Ten quantum particles joined as a prism on a ring of five: bounds from springs

Ten distinguishable particles of mass 1, except that number 10 has mass 10, move in the three-dimensional continuum at zero total momentum. They are bonded along 1–2, 1–5, 1–6, 2–3, 2–7, 3–4, 3–8, 4–5, 4–9, 5–10, 6–7, 6–10, 7–8, 8–9, 9–10, and H = Σpᵢ²/2mᵢ + Σ_bonds v(r), with ħ = 1. Bound the ground-state energy E for v = −1/r and v = r⁴.

Bounds are rounded outwards (lower ones down, upper ones up), and the constants in their formulas in the safe direction. Percentages come from the printed numbers.

If the kinetic energy is at least Σap², with each p conjugate to its bond, then E is at least the sum of the lowest levels e(a) of ap² + v. The naive split divides each particle's 1/2m equally among its bonds. Any springs kr²/2 on the bonds give a split that wastes nothing: if their ground state has ⟨r²⟩ = (3/2)D on a bond, then a = kD²/2 and p = Σₗ⟨rₗ·r⟩pₗ/⟨r²⟩ (optimized Hall–Post). In the tables D, a and e are rounded down in turn, and sums count each bond of a row. For k = 1 the normal modes' z = ω² solve (z² − 5z + 5)(z² − 9z + 19)(10z⁵ − 133z⁴ + 646z³ − 1403z² + 1302z − 361) = 0, and are 0.465, 1.38, 1.74, 2.49, 3.38, 3.50, 3.62, 5.09, 5.62, so Σω = ΣD ≈ 15.0.
bonds | naive a | D | a
1–2, 3–4 | 1/6 + 1/6 = 1/3 | 1.06944 | 0.57185
1–5, 4–5 | 1/6 + 1/6 = 1/3 | 1.06559 | 0.56774
1–6, 4–9 | 1/6 + 1/6 = 1/3 | 1.05069 | 0.55197
2–3 | 1/6 + 1/6 = 1/3 | 1.07111 | 0.57363
2–7, 3–8 | 1/6 + 1/6 = 1/3 | 1.05511 | 0.55662
5–10 | 1/6 + 1/60 = 11/60 | 0.74136 | 0.27480
6–7, 8–9 | 1/6 + 1/6 = 1/3 | 1.06270 | 0.56466
6–10, 9–10 | 1/6 + 1/60 = 11/60 | 0.75335 | 0.28376
7–8 | 1/6 + 1/6 = 1/3 | 1.07111 | 0.57363

For v = −1/r, scaling gives e(a) = −0.25/a. The best springs obey k ∝ 1/D^(3/2), solved by iteration (0.1 s) and rounded.
bond | naive e | e at k = 1 | tuned k | D | a | e
1–2 (×2) | −0.7500 | −0.4372 | 0.33 | 1.8162 | 0.5442 | −0.4594
1–5 (×2) | −0.7500 | −0.4404 | 0.41 | 1.5705 | 0.5056 | −0.4945
1–6 (×2) | −0.7500 | −0.4530 | 0.41 | 1.5623 | 0.5003 | −0.4998
2–3 | −0.7500 | −0.4359 | 0.31 | 1.8872 | 0.5520 | −0.4529
2–7 (×2) | −0.7500 | −0.4492 | 0.32 | 1.8323 | 0.5371 | −0.4655
5–10 | −1.3637 | −0.9098 | 1 | 0.8625 | 0.3719 | −0.6723
6–7 (×2) | −0.7500 | −0.4428 | 0.38 | 1.6527 | 0.5189 | −0.4818
6–10 (×2) | −1.3637 | −0.8811 | 0.95 | 0.8918 | 0.3777 | −0.6620
7–8 | −0.7500 | −0.4359 | 0.33 | 1.8141 | 0.5430 | −0.4605
Summing over bonds gives E ≥ −13.0911 (naive), −7.9890 (k = 1) and −7.7117 (tuned k). Parabolas α + 0.211 kr²/2 that touch v lie above it, so envelope theory gives Σα + (3/2)Σω ≤ −10.2732 + 14.9058 × √0.211, and E ≤ −3.4262. A Gaussian with variances sD has ⟨H⟩ ≤ 3.7265/s − 9.8763/√s, so E ≤ −6.5437 at s = 0.569. Write it as exp(−ρ²/4s). Any function of this hyperradius ρ sees at most −0.55208∇² − 49.877/ρ in 27 dimensions, the operator that reproduces those terms, so E ≤ −6.6657.
Thus −7.7117 ≤ E ≤ −6.6657. Relative to the best upper bound, the three splits fall short by 96%, 20% and 16%, and the envelope misses by 49%. Tuning the springs closes 21% of the gap left at k = 1.

For v = r⁴, scaling gives e(a) ≥ 3.79967 a^(2/3). The best springs obey k ∝ D, solved by iteration (0.1 s) and rounded.
bond | naive e | e at k = 1 | tuned k | D | a | e
1–2 (×2) | 1.826 | 2.6177 | 0.99 | 1.07607 | 0.57317 | 2.6218
1–5 (×2) | 1.826 | 2.6052 | 1 | 1.08558 | 0.58924 | 2.6705
1–6 (×2) | 1.826 | 2.5567 | 0.99 | 1.07221 | 0.56906 | 2.6092
2–3 | 1.826 | 2.6232 | 0.99 | 1.07842 | 0.57567 | 2.6294
2–7 (×2) | 1.826 | 2.5710 | 0.98 | 1.06393 | 0.55465 | 2.5650
5–10 | 1.226 | 1.6060 | 0.75 | 0.80808 | 0.24487 | 1.4872
6–7 (×2) | 1.826 | 2.5957 | 1 | 1.07944 | 0.58259 | 2.6504
6–10 (×2) | 1.226 | 1.6407 | 0.76 | 0.82019 | 0.25563 | 1.5304
7–8 | 1.826 | 2.6232 | 0.99 | 1.08059 | 0.57799 | 2.6364
Summing over bonds gives E ≥ 25.590 (naive), 36.0264 (k = 1) and 36.0476 (tuned k). Parabolas α + 3.49 kr²/2 that touch v lie below it, so envelope theory gives Σα + (3/2)Σω ≥ −10.292 + 21.988 × √3.49, and E ≥ 30.784. A Gaussian with variances sD has ⟨H⟩ ≤ 5.4972/s + 238.44 s², so E ≤ 36.503 at s = 0.226. Functions of its hyperradius see at most −0.81440∇² + 0.30453 ρ⁴ in 27 dimensions, so E ≤ 36.420.
Thus 36.0476 ≤ E ≤ 36.420. Relative to the best upper bound, the three splits fall short by 30%, 1.1% and 1.0%, and the envelope misses by 15%. Tuning the springs closes 5% of the gap left at k = 1.